Density-matrix bounds for LiPH₂ as the orbital space grows

The model geometry is Cs, with these bond lengths in Å: Li–P 2.34; each P–H 1.44. Angles: H1–P–H2 92°, H1–P–Li 91°. H(M) is the Coulomb Hamiltonian of 8 electrons in the 4 highest filled orbitals of restricted Hartree–Fock/cc-pVDZ and the first M − 4 of their MP2 natural virtual orbitals, with 6 inner orbitals (5 a′, 1 a″) kept full. This finite model is defined by its integrals in double precision, and its lower bounds say nothing about the continuum.

Orbitals (Cs labels; main atomic weights; outer means beyond the valence shells):
1 (a′): σ(P–H); P 3s 61%, H 1s 29%
2 (a″): σ(P–H); H 1s 55%, P 3p 44%
3 (a′): σ(Li–P, P–H); P 3p 61%, H 1s 19%
4 (a′): P 3p
5 (a″): σ*(P–H); P 3p 55%, H 1s 40%
6 (a′): σ*(Li–P, P–H); P 3p 27%, H 1s 27%, non-valence 25%
7 (a′): partly outer
8 (a″): outer P d
9 (a′): partly outer
10 (a′): outer P d
11 (a′), 12 (a″): outer

E(M) is its lowest singlet eigenvalue, in millihartree (mEh) from the Hartree–Fock determinant Φ, at −349.3443 hartree. How tight are the lower bounds at M = 5, 6, 7, 8, 9, 11 and 12, and does a bound for one space hold in the next?

Energy bounds are rounded outwards (lower ones down, upper ones up), and the tabulated MP2, CCSD and CCSD(T) energies towards E. The gaps and percentages that follow come from the printed numbers, and are rounded up where marked ≤.

⟨H⟩ is linear in the one- and two-electron density matrices (the moments), so its minimum under conditions that every state obeys is a lower bound, here certified in interval arithmetic. The minimizing moments are called the optimum. With annihilators a, occupations n = a†a and their total N, ⟨B†B⟩ ≥ 0 for any linear combination B of monomials aa (D), a†a† (Q) or a†a (G). For aaa (T1) or a†aa (T2), the three-electron terms cancel in ⟨B†B + BB†⟩ ≥ 0. The moments are spin-invariant, and obey the sum rules ⟨X(N − 8)⟩ = ⟨XS_z⟩ = 0 for X = 1 or a†a.

The MP2 occupations of orbitals 5 to 12 are 0.025, 0.023, 0.017, 0.015, 0.013, 0.011, 0.0092, 0.0080. Full CI gives the trial states Ψ, which are numerically exact.
M | determinants | totally symmetric singlet functions | distinct moments | E ≤
5 | C(5,4)² = 25 | 9 | 106 | −11.5537
6 | C(6,4)² = 225 | 57 | 204 | −27.3284
7 | C(7,4)² = 1,225 | 260 | 365 | −44.0900
8 | C(8,4)² = 4,900 | 900 | 583 | −60.948
9 | C(9,4)² = 15,876 | 2,688 | 918 | −73.272
11 | C(11,4)² = 108,900 | 16,542 | 2,041 | −101.43
12 | C(12,4)² = 245,025 | 35,585 | 2,778 | −114.4

Lower bounds, each with its gap over the correlation energy −E(M) and its seconds (– was not run):
M | DQ | DQG | DQG+T1 | DQG+T1+T2
5 | −11.5538 (≤ 0.00087%, 0.01) | −11.5538 (≤ 0.00087%, 0.02) | −11.5538 (≤ 0.00087%, 0.03) | −11.5538 (≤ 0.00087%, 0.1)
6 | −47.9 (75%, 0.02) | −28.653 (4.8%, 0.04) | −28.022 (2.5%, 0.08) | −27.3360 (0.028%, 0.4)
7 | −164.4 (273%, 0.05) | −51.17 (16%, 0.08) | −46.57 (5.6%, 0.2) | −44.2048 (0.26%, 1.3)
8 | −287 (371%, 0.1) | −76.64 (26%, 0.2) | −65.94 (8.2%, 0.5) | −61.264 (0.52%, 3.8)
9 | −377 (415%, 0.3) | −96.2 (31%, 0.4) | −81.63 (11%, 1.2) | −73.749 (0.65%, 12)
11 | −675 (565%, 2.0) | −135.4 (33%, 3.0) | −118.55 (17%, 7.0) | –
12 | −807 (605%, 5.3) | −150.2 (31%, 7.4) | −136.2 (19%, 18) | –
At M = 5 there are only two holes, for which Q is exact.

At M = 6 (moments are uncertified), the DQG optimum violates T1, for example on orbitals 2 [σ(P–H)], 3 [σ(Li–P, P–H)], 4 [P 3p], 5 [σ*(P–H)] and 6 [σ*(Li–P, P–H)]. Take B₁ = a₄↑a₃↑a₂↓, B₂ = a₄↑a₃↓a₂↑, B₃ = a₆↓a₅↑a₄↑ and B₄ = a₆↑a₅↓a₄↑ (braces are anticommutators).
rounded mean of | Ψ | DQG
{B₁†, B₁} = n₂↓n₃↑n₄↑ + (1−n₂↓)(1−n₃↑)(1−n₄↑) = 1 − n₂↓ − n₃↑ − n₄↑ + n₂↓n₃↑ + n₂↓n₄↑ + n₃↑n₄↑ | 0.9772 | 0.9792
{B₂†, B₂} = n₂↑n₃↓n₄↑ + (1−n₂↑)(1−n₃↓)(1−n₄↑) | 0.9775 | 0.9791
{B₃†, B₃} = n₄↑n₅↑n₆↓ + (1−n₄↑)(1−n₅↑)(1−n₆↓) | 0.0031 | 0.0029
{B₄†, B₄} = n₄↑n₅↓n₆↑ + (1−n₄↑)(1−n₅↓)(1−n₆↑) | 0.0030 | 0.0028
{B₁†, B₂} = [n₄↑ + (1−n₄↑)]a†₂↓a†₃↑a₃↓a₂↑ = a†₂↓a†₃↑a₃↓a₂↑ | −0.0027 | −0.0029
{B₁†, B₃} = [n₄↑ + (1−n₄↑)]a†₂↓a†₃↑a₆↓a₅↑ = a†₂↓a†₃↑a₆↓a₅↑ | −0.0355 | −0.0394
{B₁†, B₄} = [n₄↑ + (1−n₄↑)]a†₂↓a†₃↑a₆↑a₅↓ = a†₂↓a†₃↑a₆↑a₅↓ | 0.0377 | 0.0400
{B₂†, B₃} = [n₄↑ + (1−n₄↑)]a†₂↑a†₃↓a₆↓a₅↑ = a†₂↑a†₃↓a₆↓a₅↑ | 0.0377 | 0.0400
{B₂†, B₄} = [n₄↑ + (1−n₄↑)]a†₂↑a†₃↓a₆↑a₅↓ = a†₂↑a†₃↓a₆↑a₅↓ | −0.0355 | −0.0394
{B₃†, B₄} = [n₄↑ + (1−n₄↑)]a†₅↑a†₆↓a₆↑a₅↓ = a†₅↑a†₆↓a₆↑a₅↓ | −0.0029 | −0.0014
For B = B₁ − B₂ + 10B₃ − 10B₄, the last column gives ⟨B†B + BB†⟩ = 0.9792 + 0.9791 + 100×0.0029 + 100×0.0028 + 2×0.0029 − 20×0.0394 − 20×0.0400 − 20×0.0400 − 20×0.0394 + 200×0.0014 = −0.3619, against 0.2221 in Ψ. Alone, this 4×4 block gives E ≥ −28.589, closing 4.8% of the gap.

At M = 6, the DQG optimum violates T2, for example on orbitals 2 [σ(P–H)], 3 [σ(Li–P, P–H)], 5 [σ*(P–H)] and 6 [σ*(Li–P, P–H)]. Take B₁ = a†₂↓a₆↑a₅↑, B₂ = a†₆↓a₅↑a₂↑ and B₃ = a†₆↓a₆↑a₃↑.
rounded mean of | Ψ | DQG
{B₁†, B₁} = (1−n₂↓)n₅↑n₆↑ + n₂↓(1−n₅↑)(1−n₆↑) = n₂↓ − n₂↓n₅↑ − n₂↓n₆↑ + n₅↑n₆↑ | 0.9732 | 0.9775
{B₂†, B₂} = n₂↑n₅↑(1−n₆↓) + (1−n₂↑)(1−n₅↑)n₆↓ | 0.0076 | 0.0058
{B₃†, B₃} = n₃↑n₆↑(1−n₆↓) + (1−n₃↑)(1−n₆↑)n₆↓ | 0.0029 | 0.0014
{B₁†, B₂} = [n₅↑ + (1−n₅↑)]a†₆↑a†₆↓a₂↓a₂↑ = a†₆↑a†₆↓a₂↓a₂↑ | −0.0262 | −0.0195
{B₁†, B₃} = [n₆↑ + (1−n₆↑)]a†₅↑a†₆↓a₃↑a₂↓ = a†₅↑a†₆↓a₃↑a₂↓ | −0.0355 | −0.0394
{B₂†, B₃} = [(1−n₆↓) + n₆↓]a†₂↑a†₅↑a₆↑a₃↑ = a†₂↑a†₅↑a₆↑a₃↑ | 0.0035 | 0.0024
For B = B₁ − 5B₂ + 20B₃, the last column gives ⟨B†B + BB†⟩ = 0.9775 + 25×0.0058 + 400×0.0014 + 10×0.0195 − 40×0.0394 − 200×0.0024 = −0.1785, against 0.4652 in Ψ. Alone, this 3×3 block gives E ≥ −28.625, closing 2.1% of the gap.

At M = 7, the DQG optimum violates T1, for example on orbitals 4 [P 3p], 6 [σ*(Li–P, P–H)] and 7 [partly outer]. For B = a₇↑a₆↑a₄↑, {B†, B} = n₄↑n₆↑n₇↑ + (1−n₄↑)(1−n₆↑)(1−n₇↑) = 1 − n₄↑ − n₆↑ − n₇↑ + n₄↑n₆↑ + n₄↑n₇↑ + n₆↑n₇↑ has the mean 0.0005 in Ψ, but −0.0016 in that optimum. Alone, this inequality gives E ≥ −51.05, closing 1.7% of the gap.

At M = 7, the DQG optimum violates T2, for example on orbitals 2 [σ(P–H)], 3 [σ(Li–P, P–H)], 5 [σ*(P–H)] and 6 [σ*(Li–P, P–H)]. Take B₁ = a†₆↓a₅↑a₃↑ and B₂ = a†₅↓a₅↑a₂↑.
rounded mean of | Ψ | DQG
{B₁†, B₁} = n₃↑n₅↑(1−n₆↓) + (1−n₃↑)(1−n₅↑)n₆↓ = n₆↓ + n₃↑n₅↑ − n₃↑n₆↓ − n₅↑n₆↓ | 0.0088 | 0.0051
{B₂†, B₂} = n₂↑n₅↑(1−n₅↓) + (1−n₂↑)(1−n₅↑)n₅↓ | 0.0032 | 0.0008
{B₁†, B₂} = −[n₅↑ + (1−n₅↑)]a†₃↑a†₅↓a₆↓a₂↑ = −a†₃↑a†₅↓a₆↓a₂↑ | −0.0035 | −0.0041
In the last column the cross term's size exceeds the Cauchy–Schwarz limit √(0.0051×0.0008) = 0.0020. For B = B₁ + B₂, ⟨B†B + BB†⟩ = 0.0051 + 0.0008 − 2×0.0041 = −0.0023, against 0.0050 in Ψ. Alone, this 2×2 block gives E ≥ −51.09, closing 1.1% of the gap.

The best bounds enclose the fall in E at each step. The last two columns name the first trial state that lies below the smaller space's lower bound.
step | at least | at most | undercuts DQG | undercuts DQ
5 → 6 | −11.5538 − (−27.3284) = 15.7746 | −11.5537 − (−27.3360) = 15.7823 | M = 6 | M = 6
6 → 7 | −27.3360 − (−44.0900) = 16.754 | −27.3284 − (−44.2048) = 16.8764 | M = 7 | M = 8
7 → 8 | −44.2048 − (−60.948) = 16.7432 | −44.0900 − (−61.264) = 17.174 | M = 8 | none here
8 → 9 | −61.264 − (−73.272) = 12.008 | −60.948 − (−73.749) = 12.801 | M = 11 | none here
9 → 11 | −73.749 − (−101.43) = 27.681 | −73.272 − (−118.55) = 45.278 | M = 11 | none here
11 → 12 | −118.55 − (−114.4) = −4.15, but 0 since the spaces are nested | −101.43 − (−136.2) = 34.77 | none here | none here
So a bound does not carry over: the best one for M = 5, 6, 7, 8 or 9 is provably false in the next space.

Floating-point approximations, and the side of E(M) on which the bounds put them:
M | MP2 | CCSD | CCSD(T)
5 | −8.1 above | −11.5537 undecided | −11.5537 undecided
6 | −18.7 above | −27.246 above | −27.301 above
7 | −32.9 above | −43.70 above | −43.965 above
8 | −47.6 above | −60.22 above | −60.72 above
9 | −57.2 above | −72.28 above | −72.97 above
11 | −83.0 above | −99.74 above | −100.99 above
12 | −94.9 above | −112.7 above | −114.0 above
With all 32 virtual orbitals, MP2 gives −139.4.